Testing a local energy checked on a grid for a Hulthén potential with exponential terms

A particle in three dimensions has H = −∇² + V with V = −10/(e^r − 1) − 10e^(−r) − 16e^(−2r) (ħ²/2m = 1). E₀ is its lowest energy. The ground state has no node, so work among s states. On u = rψ, with u(0) = 0, H acts as −u″ + Vu. Put z = 1 − e^(−r) ∈ (0, 1), so that z′ = 1 − z and V = −10/z − 16 + 42z − 16z². Let C be the least value of Hξ/ξ at z = 1/4, 1/2 and 3/4, where ξ > 0 stands for u and has −ξ′/ξ = 7 − 2/z. Prove or refute the claim E₀ ≥ C.

Bounds are rounded outwards (lower ones down, upper ones up), and in the proof C is rounded towards E₀. Gaps and percentages come from the rounded numbers as printed.

The local energy is −10/z − 16 + 42z − 16z² + (2/z² − 2/z) − (4/z² − 28/z + 49) = −2/z² + 16/z − 65 + 42z − 16z², with the values
  z = 1/4: −32 + 64 − 65 + 21/2 − 1 = −47/2
  z = 1/2: −8 + 32 − 65 + 21 − 4 = −24
  z = 3/4: −32/9 + 64/3 − 65 + 63/2 − 9 = −445/18
so C = −445/18 > −24.73. But at z = 1/8 it is −128 + 128 − 65 + 21/4 − 1/4 = −60, which is lower, so Barta's inequality with ξ does not give C.

The state u = z e^(−ar) has ⟨zⁿ⁺¹⟩/⟨zⁿ⟩ = (n + 3)/(2a + n + 3), and kinetic energy a(a + 1). So ⟨H⟩ = a(a + 1) − 10(a + 1) − 16 + 126/(2a + 3) − 96/((a + 2)(2a + 3)), which has a minimum near a = 5.08, and a = 5 gives E₀ ≤ 30 − 60 − 16 + 126/13 − 96/91 = −3400/91 < −37.36. That is less than C, so the claim is false.

A valid lower bound. For real W(r), integrating ‖u′ + Wu‖² by parts gives H = A†A + U, with A = d/dr + W and U = V + W′ − W² (it is enough to treat u that vanish near r = 0). As A†A ≥ 0, E₀ ≥ inf U, and a number lies under U if the difference can be written with no negative term. With W = a/z + b + kz, U = −(a² + a)/z² + (−2ab + a − 10)/z − 2ak − b² + k − 16 + (−2bk − k + 42)z − (k² + 16)z², and inf U is largest near a = −1.00, b = 5.72 and k = 1.47. For W = −1/z + 23/4 + 4z/3,
  W′ = 1/z² − 1/z + 4/3 − 4z/3 and W² = 1/z² − 23/(2z) + 1459/48 + 46z/3 + 16z²/9
  U = 1/(2z) − 721/16 + 76z/3 − 160z²/9
  z(U + 192/5) = 1/2 − 533z/80 + 76z²/3 − 160z³/9 = (z − 3/20)²(18 − 160z/9) + 2(z − 69/320)² + 103/51200 ≥ 0
so E₀ ≥ −192/5 = −38.4.

So −38.40 ≤ E₀ ≤ −37.36, a gap of 2.8% of the binding energy. Numerically (uncertified) E₀ ≈ −37.428. On the same scale the lower bound misses it by 2.6%, and the upper by 0.18%. C ≈ −24.722 lies above the numerical E₀ by 34% of that scale.